⁶¹Cu in the p3/2–f5/2–p1/2 shell model with pairing and quadrupole forces, spin 5/2

⁶¹Cu is modelled as one proton and four neutrons outside an inert ⁵⁶Ni core, in the finite basis of the orbits 1p3/2, 0f5/2 and 1p1/2 at ε = 0, 0.8 and 1.1 MeV. They interact only through isovector pairing of time-reversed states, with G = 0.3 MeV (so that a J = 0 pair in one orbit gains (j + ½)G), and the force −0.05 MeV·(r₁r₂/b²)² P₂(cos θ₁₂) between distinct nucleons, for oscillator orbitals of length b. Bound E, the lowest of the 177 levels with spin I = 5/2.

Bounds are rounded outwards (lower ones down, upper ones up). Gaps come from the printed numbers.

Diagonal elements of the interaction V, in MeV:
p3/2–p3/2, J = 0…3: −0.80, −0.04, 0.12, −0.04
p3/2–f5/2, J = 1…4: −0.17, 0.05, 0.10, −0.07 (T = 0) and −0.15, −0.004, 0.15, −0.04 (T = 1)
p3/2–p1/2, J = 1, 2: −0.20, −0.04 (T = 0) and 0.20, 0.04 (T = 1)
f5/2–f5/2, J = 0…5: −1.13, −0.15, −0.02, 0.10, 0.12, −0.08
f5/2–p1/2, J = 2, 3: 0.03, −0.14 (T = 0) and −0.03, 0.14 (T = 1)
p1/2–p1/2, J = 0, 1: −0.30, 0
Between J = 0 pairs in p3/2, f5/2, p1/2, V ≈ [−0.80, −0.78, −0.71; −0.78, −1.13, −0.76; −0.71, −0.76, −0.30].

Average over all determinants of protons (p3/2)¹, neutrons (p3/2)⁴. Pair counts times means of the unrounded V, isospin 0 then 1, are 2.5·(−0.0405) + 7.5·(−0.0325) for p3/2–p3/2. With Σε = 0, this centroid, taken without regard to spin, is −0.35.

H is the sum over 10 pairs of V + (ε₁ + ε₂)/4, whose lowest eigenvalues, with their (J, T), are at least −2.028 (0, 1), −0.279 (1, 0), −0.200 (1, 0) and −0.096 (2, 1). So E ≥ 10·(−2.028) ≥ −20.28. By Sasaki's bound one pair state holds at most (5 − 1)/2 = 2 pairs, so filling the multiplets gives E ≥ 6·(−2.028) + 4·(−0.279) ≥ −13.29.

Minimizing ⟨H⟩ over two-body density matrices that obey necessary conditions gives a lower bound. Coupled to good angular momentum, the matrix has 63 entries, with ⟨I²⟩ = 35/4 (which fixes the spin only on average) and ⟨T²⟩ ≥ 15/4. D, Q and G require ⟨O†O⟩ ≥ 0 for O = aa, a†a† and a†a, and T1 and T2 require ⟨O†O + OO†⟩ ≥ 0 for a†a†a† and a†a†a, in blocks labelled by the rank and isospin of O. Where a row's optimum clearly violates a block not yet imposed, one is named. The last row gives up isospin averaging, to fix exactly Z = 1 valence proton.
conditions | blocks, largest size | E ≥ | gap | violated eigenvalue | time
D | 10, 5 | −12.18 | 1186% | G(1, 0): −0.76 | 30 ms
DQ | 20, 5 | −12.18 | 1186% | G(1, 0): −0.76 | 50 ms
DG | 22, 8 | −3.58 | 251% | T2(1/2, 1/2): −0.044 | 50 ms
DQG | 32, 8 | −3.58 | 251% | T2(1/2, 1/2): −0.044 | 80 ms
+T1 | 45, 22 | −3.58 | 251% | T2(1/2, 1/2): −0.044 | 0.2 s
+T2 | 60, 66 | −2.95 | 183% | – | 0.9 s
+sharp Z | 64, 130 | −2.26 | 108% | – | 15 s
From above, diagonalization (579 states, 30 ms) gives −1.27. So −2.26 ≤ E ≤ −1.27 MeV, with the lower bound from the +sharp Z row, whose own certificate isn't printed. Gaps to that upper bound are shares of 0.92 MeV, the trial state's gain below the centroid.

In the trial state, the DQG certificate's squares make up its gap of 2.31 MeV (G 55%, D 45%). Of its 12 G blocks, these matter most. Listed, from unrounded values, are the lowest eigenvalue at the DQ optimum, the MeV lost if the block is dropped, its squares' value in the trial state, and the main transitions in its leading square.
block | eigenvalue | loss | value | transitions
(1, 0) | −0.76 | 1.2 | 0.34 | 55% p1/2→p1/2, 27% f5/2→p3/2, 7% p3/2→f5/2
(3, 0) | −0.61 | 0.50 | 0.22 | 90% p3/2→p3/2, 5% f5/2→p3/2
(2, 0) | −0.68 | 0.25 | 0.33 | 41% f5/2→p3/2, 22% p1/2→f5/2, 18% f5/2→p1/2
(4, 0) | −0.25 | 0.14 | 0.20 | 72% f5/2→p3/2, 28% p3/2→f5/2
(5, 0) | −0.06 | 0.058 | 0.18 | 100% f5/2→f5/2

The orbits' occupations (uncertified), and the number of pairs in the fullest J = 0 isotriplet:
optimum | p3/2 | f5/2 | p1/2 | pairs
DQ | 1.84 | 2.15 | 1.01 | 6.84
DQG | 2.51 | 1.98 | 0.50 | 2.21
+T1 | 2.51 | 1.98 | 0.50 | 2.21
+T2 | 2.80 | 1.77 | 0.43 | 2.01
diagonalization | 2.20 | 2.44 | 0.35 | 1.55

With ⟨H⟩ ≤ −1.27 added, the last rung proves that the lowest state has, on average, 1.20 to 4.50 nucleons in p3/2, 0.31 to 3.40 in f5/2 and 0.00 to 1.54 in p1/2. So p3/2 holds at least 0.50 fewer than the 5 of simple filling.